CH₃ torsion in 2-methyl-2-oxazoline: the A–E splitting

The CH₃ group of 2-methyl-2-oxazoline (SMILES CC1=NCCO1) turns about its C–C bond. In cm⁻¹, on 2π-periodic functions,

H = −5.49 d²/dφ² + V, V = 449(1 − cos 3φ)/2 − 11(1 − cos 6φ)/2.

V was fitted to MP2/def2-TZVP energies along a relaxed scan, and F = 5.49 comes from the reduced moment of inertia; the rounded numbers define H.

H mixes the waves exp(imφ) only within a class of m modulo 3. Let E_A and E_E be the lowest levels for m ≡ 0 and m ≡ 1, and bound δ = E_E − E_A. All claims are about this model, not about experiment.

Bounds, including derived ones, are rounded outwards (lower ones down, upper ones up). Widths, ratios and the difference of two Ritz values come from the printed numbers.

With c = cos 3φ, V = 213.5 − 224.5c + 11c² ≥ 0. The positive function exp(bc) has local energy Hψ/ψ = V + 49.41(bc − b²(1 − c²)). At b = 1.3 that is 129.9971 − 160.267c + 94.5029c², least at c = 0.848, so by Barta's inequality both levels are at least 62.04.

In plane waves the diagonal is 5.49m² + 219, and m is coupled to m ± 3 by −112.25 and to m ± 6 by 2.75. For E_E keep the 5 waves m = −5, −2, 1, 4, 7, whose diagonal entries are 356.25, 240.96, 224.49, 306.84, 488.01. The lowest eigenvector of this block is about (0.224, 0.588, 0.682, 0.360, 0.092), and gives E_E ≤ 69.76.

Since V ≥ 0 and E_E ≤ 69.8, on the omitted waves H − E_E is at least the diagonal matrix 5.49m² − 69.8, which is 281.56 at m = −8, 479.2 at m = 10, 594.49 at m = −11 and 858.01 at m = 13, and larger beyond. Eliminating them (a Schur complement) therefore takes at most Σₘ H_am H_mb/(5.49m² − 69.8) from the block, as a matrix in a and b. The corners lose 112.25²/281.56 + 2.75²/594.49 = 44.764 at m = −5 and 112.25²/479.2 + 2.75²/858.01 = 26.303 at m = 7; the off-diagonal entries beside them lose −1.10 and −0.644, and the diagonal loses 0.0269 at m = −2 and 0.0158 at m = 4. With 67.23 subtracted from its diagonal, the lowered block has the positive pivots 244.3, 123.1, 57.16, 28.72, 0.77. So E_E ≥ 67.23.

Keeping more waves of least |m| in each class gives:

waves | E_A | E_E | δ | width/final δ | time
1 | ≤ 219.0 | ≤ 224.5 | no bound | – | 2 ms
3 | [31, 85] | [−57, 88] | [−142, 57] | 27000 | 7 ms
5 | [67.85, 69.24] | [67.23, 69.76] | [−2.1, 2.0] | 560 | 20 ms
7 | [68.373, 68.394] | [68.372, 68.421] | [−0.022, 0.048] | 9.6 | 30 ms
9 | [68.37830, 68.37841] | [68.38557, 68.38593] | [0.00716, 0.00763] | 0.064 | 50 ms
11 | [68.37832063, 68.37832081] | [68.38563864, 68.38563951] | [0.0073178, 0.0073189] | 0.00015 | 70 ms
13 | [68.378320652, 68.378320653] | [68.385638756, 68.385638757] | [0.007318103, 0.007318105] | 2.7×10⁻⁷ | 100 ms

With 1 wave the omitted floor, 49.41 at |m| = 3, is not above the rounded upper bound 219, so E_A has no Schur bound. Barta's bound misses E_A by 6.3, or 860 times δ, and the Schur bound overtakes it with 5 waves. The two levels' brackets separate with 9 waves. The difference of two Ritz values is no bound: with 7 waves it is 0.027. For 2-methyl-2-oxazoline the splitting is 219.39 to 219.40 MHz, 0.00133 of the free rotor's value 5.49 cm⁻¹.

Changing one thing at a time:

change | waves | E_A | δ | lower end/0.007318103
CD₃ (F = 2.88) | 15 | [50.037, 50.038] | [6.935×10⁻⁵, 6.936×10⁻⁵] | 0.00948
CT₃ (F = 2.02) | 17 | [42.079, 42.080] | [2.664×10⁻⁶, 2.665×10⁻⁶] | 0.000364
cos 6φ term dropped | 13 | [71.232, 71.233] | [0.00662921, 0.00662924] | 0.906
coefficient 449 lowered to 380 | 11 | [62.214, 62.215] | [0.01684, 0.01685] | 2.30
coefficient 449 raised to 520 | 13 | [74.219, 74.220] | [0.003275, 0.003276] | 0.448

Without the term in cos 6φ H is Mathieu's operator with q = 449/49.41 ≈ 9.08723. The deep-well formula 296.46·√(2/π)·q^(3/4)·exp(−4√q) gives 0.007178, which is 1.08 times the certified 0.00662921.

Gaps and ratios use the printed bounds unless stated. Intermediate decimals and uncertified values are each rounded from full precision. The final splitting is the row with 13 waves.